Smearing bounds for a quantum plasma of three species

Point charges Z fill space on a rigid background of charge density −3/(4πr_s³), with Coulomb forces, in Hartree units. We bound the ground-state energy per particle, ε, at r_s = 0.04, 0.2, 1.5 and 5.

Species | Fixed share | Z | Mass | Statistics
A | 0.4 | 3 | 1 | Bose
B | 0.2 | 4 | 2 | Fermi, two flavours
C | 0.4 | 5 | 5 | Fermi, two flavours

Bounds are rounded outwards (lower ones down, upper ones up) unless marked ≈, and each species' trial energy is rounded up. Gaps come from the printed numbers.

Following Lieb and Narnhofer, smear each charge over a radius R, with a share Q(y) of it within yR. By Newton's theorem that lowers the repulsion, and with the self-energies Z²α/R added the electrostatic energy is positive. Here α = (1 + ∫₀¹Q²/y² dy)/2. The background costs ZβR²/(2r_s³) more, with β = ∫₀¹y² dQ. The best R = r_s∛(Zα/β) bounds the potential energy by −cZ^(5/3)/r_s, where c = (3/2)∛(α²β).

(a) The density ∝ (1 + 3y³)(1 − y⁴)/y² has Q = (40/47)y + (30/47)y⁴ − (8/47)y⁵ − (15/47)y⁸, so Q²/y² = 1600/2209 + (2400/2209)y³ − (640/2209)y⁴ + (900/2209)y⁶ − (1680/2209)y⁷ + (64/2209)y⁸ − (900/2209)y¹⁰ + (240/2209)y¹¹ + (225/2209)y¹⁴. Then 2α = 1 + 1600/2209 + 600/2209 − 128/2209 + 900/15463 − 210/2209 + 64/19881 − 900/24299 + 20/2209 + 15/2209 = 2882786/1530837, and β = 40/141 + 20/47 − 40/329 − 12/47 = 328/987. So ∛(α/β) = 1.415 and c ≤ 0.9982.

(b) The density ∝ y²(1 + 4y)(1 − y)² has Q = 6y⁵ + 10y⁶ − 30y⁷ + 15y⁸, so Q²/y² = 36y⁸ + 120y⁹ − 260y¹⁰ − 420y¹¹ + 1200y¹² − 900y¹³ + 225y¹⁴. Then 2α = 1 + 4 + 12 − 260/11 − 35 + 1200/13 − 450/7 + 15 = 1387/1001, and β = 30/7 + 15/2 − 70/3 + 12 = 19/42. So ∛(α/β) = 1.153 and c ≤ 0.9016.

(c) The density ∝ y²(1 + 3y³)(1 − y⁴) has Q = (72/77)y⁵ + (135/77)y⁸ − (40/77)y⁹ − (90/77)y¹², so Q²/y² = (5184/5929)y⁸ + (19440/5929)y¹¹ − (5760/5929)y¹² + (18225/5929)y¹⁴ − (2160/539)y¹⁵ + (1600/5929)y¹⁶ − (24300/5929)y¹⁸ + (7200/5929)y¹⁹ + (8100/5929)y²². Then 2α = 1 + 576/5929 + 1620/5929 − 5760/77077 + 1215/5929 − 135/539 + 1600/100793 − 24300/112651 + 360/5929 + 8100/136367 = 670173615/572605033, and β = 360/539 + 108/77 − 360/847 − 540/539 = 3816/5929. So ∛(α/β) = 0.9688 and c ≤ 0.9061.

The uniform ball has α = β = 3/5 and c = 9/10, the best of these. Here ⟨Z^(5/3)⟩ = 0.4 × 6.2403 + 0.2 × 10.079 + 0.4 × 14.620 = 10.360, which one radius for all would raise to ∛(⟨Z²⟩²⟨Z⟩) = ∛(16.8² × 4) = 10.413. Ideal Fermi seas bound the kinetic energy by (0.2 × 0.074982 + 0.4 × 0.047611)/r_s² ≈ 0.034041/r_s². From above, fermions take the best of a Fermi sea, a polarized one and a polarized determinant of Gaussians on a bcc lattice while bosons take a Bogoliubov state or a bcc crystal of Gaussians. The species are either mixed but independent, or apart in neutral domains, and the table has each one's energy per particle.

r_s | 0.04 | 0.2 | 1.5 | 5
ε ≥, uniform balls of one radius | −213.1 | −46.01 | −6.233 | −1.873
ε ≥, (a) | −237.3 | −50.86 | −6.880 | −2.067
ε ≥, (b) | −212.3 | −45.86 | −6.212 | −1.867
ε ≥, (c) | −213.5 | −46.09 | −6.244 | −1.877
ε ≥, uniform balls with R ∝ ∛Z | −211.9 | −45.77 | −6.201 | −1.864
A mixed | −29.7 (Bogoliubov) | −6.88 (Bogoliubov) | −1.719 (crystal) | −0.621 (crystal)
B mixed | −20.6 (sea) | −15.84 (crystal) | −3.004 (crystal) | −0.971 (crystal)
C mixed | −128.4 (crystal) | −40.07 (crystal) | −6.352 (crystal) | −1.984 (crystal)
ε ≤, mixed | −67.3 | −21.94 | −3.829 | −1.236
A apart | −42.1 (Bogoliubov) | −10.02 (Bogoliubov) | −2.311 (crystal) | −0.885 (crystal)
B apart | 21.6 (sea) | −21.63 (crystal) | −4.861 (crystal) | −1.616 (crystal)
C apart | −140.8 (crystal) | −48.72 (crystal) | −7.914 (crystal) | −2.485 (crystal)
ε ≤, apart | −68.8 | −27.82 | −5.062 | −1.671
best gap/(0.9⟨Z^(5/3)⟩/r_s) | 61% | 39% | 18% | 10%